Delsarte–Yudin bounds for 34 axes on ℝP² with the harmonic contact repulsion max(0, 1 − r/0.7)²

N = 34 undirected axes in ℝ³ act as classical particles. Two at an angle θ have the distance r = sin θ. The energy E sums max(0, 1 − r/0.7)² over all 561 pairs, and E₀ is its minimum. Particles may coincide.

Bounds are rounded outwards (lower ones down, upper ones up). Gaps and the slack on the trial come from the printed bounds, and shares of the slack are rounded so that they add up.

Write max(0, 1 − r/0.7)² as f(t), with t = cos²θ. The zonal polynomials of ℝP² are P₁ = (3t − 1)/2, P₂ = (35t² − 30t + 3)/8, P₃ = (231t³ − 315t² + 105t − 5)/16, P₄ = (6435t⁴ − 12012t³ + 6930t² − 1260t + 35)/128, P₅ = (46189t⁵ − 109395t⁴ + 90090t³ − 30030t² + 3465t − 63)/256, … By the addition theorem, each structure factor S_k = 1 + (1/17) Σ_pairs P_k(t) is a sum of squares. For h = Σ c_k P_k,
E = 578 c₀ − 17 h(1) + Σ_pairs (f − h) + 17 Σ_(k≥1) c_k S_k,
so E₀ ≥ 578 c₀ − 17 h(1) if h ≤ f and c₁, c₂, … ≥ 0. Numerically f = 0.0432 + 0.183 P₁ + 0.221 P₂ + 0.167 P₃ + 0.0913 P₄ + 0.0460 P₅ + 0.0338 P₆ + 0.0304 P₇ + 0.0228 P₈ + … No coefficient with 1 ≤ k ≤ 20 is below −10⁻⁵.

Linear programs find h, and interval arithmetic proves h ≤ f. The dual optimum (uncertified) gives a particle w partners at each contact point t, and its first negative S_k shows the least degree worth trying next. Up to degree 1 nothing beats h = 0 noticeably.
degree | t (w) with w ≥ 0.01 | f(t) | lower bound | next S_k ≤ −0.002 (k ≤ 30) | seconds
2 | 0 (14.6), 0.561 (18.4) | 0, 0.003 | 0.9 | S₃ = −8.7 | 0.05
3 | 0.107 (21.3), 0.689 (11.7) | 0, 0.041 | 8.25 | S₄ = −6.7 | 0.08
4 | 0 (9), 0.251 (15.1), 0.606 (2.1), 0.773 (6.8) | 0, 0, 0.011, 0.102 | 12.187 | S₅ = −4.2 | 0.07
5 | 0 (7.7), 0.188 (13.5), 0.575 (8.1), 0.841 (3.8) | 0, 0, 0.005, 0.185 | 12.482 | S₇ = −5.1 | 0.09
7 | 0.022 (10.6), 0.233 (11.2), 0.574 (7), 0.83 (4.2) | 0, 0, 0.005, 0.169 | 12.542 | S₈ = −0.52 | 0.1
9 | 0.022 (10.6), 0.229 (11.1), 0.565 (7), 0.826 (4.4) | 0, 0, 0.003, 0.163 | 12.546 | S₁₀ = −2.3 | 0.1
12 | 0 (2.6), …, 0.327 (2.7), 0.577 (5.7), 0.666 (1.2), 0.835 (3.8) | 0, …, 0, 0.005, 0.03, 0.176 | 12.605 | S₁₃ = −0.58 | 0.1
30 | 0 (0.13), …, 0.57 (5.2), 0.64 (1.4), 0.717 (0.52), 0.837 (3.7) | 0, …, 0.004, 0.02, 0.058, 0.179 | 12.610 | – | 0.2

The best of 300 descents has, numerically, the point group Ci, 34 inequivalent sites and the Delaunay coordinations 4 (×4), 5 (×8), 6 (×12), 7 (×10), with t from 4×10⁻⁵ to 0.883. Its S_k start 3.4×10⁻⁵, 0.0011, 0.00067, 0.012, 0.094, 2.3, 0.20, 0.26. Its verified energy gives 12.610 ≤ E₀ ≤ 12.762. Random positions average 24.21, so the correlation energy (the amount that the upper bound saves) is 11.45. Relative to the correlation energy, the gap is 104% at degree 2, 39% at 3, 5.0% at 4, 2.4% at 5, 1.9% at 7, 1.9% at 9, 1.4% at 12 and 1.3% at 30.

A short certificate is exactly
h = 0.03874 + 0.1633 P₁ + 0.191 P₂ + 0.1295 P₃ + 0.0496 P₄ + 0.0069 P₅ + 0.0011 P₇,
with h ≤ f proved on 21 subintervals. It has h(1) = 0.58014 against f(1) = 1, so E₀ ≥ 12.529. Its slack on the trial is 0.233. From unrounded values, the S_k supply 12.8% of that, including S₄ (4.3%) and S₅ (4.7%). The table shares out the rest, assigning the trial's pairs to the nearest local minimum of f − h.
t | P₁, P₂, P₃, P₄, P₅, P₇ | f | h | pairs | share of slack
0.021 | −0.469, 0.298, −0.183, 0.09, −0.01, 0.108 | 0 | −0.00004 | 184 | 7.3%
0.233 | −0.151, −0.261, 0.33, −0.12, −0.145, −0.116 | 0 | −0.00002 | 187 | 14.0%
0.574 | 0.361, −0.336, −0.302, 0.171, 0.282, −0.258 | 0.00457 | 0.00457 | 120 | 43.4%
0.83 | 0.745, 0.276, −0.173, −0.399, −0.334, 0.196 | 0.16891 | 0.16889 | 70 | 22.5%

The same h gives E₀ ≥ 0.01937N² − 0.29007N for every N.
N | lower | upper
32 | 10.552 | 10.773
33 | 11.521 | 11.744
34 | 12.529 | 12.762
35 | 13.575 | 13.847
36 | 14.661 | 14.969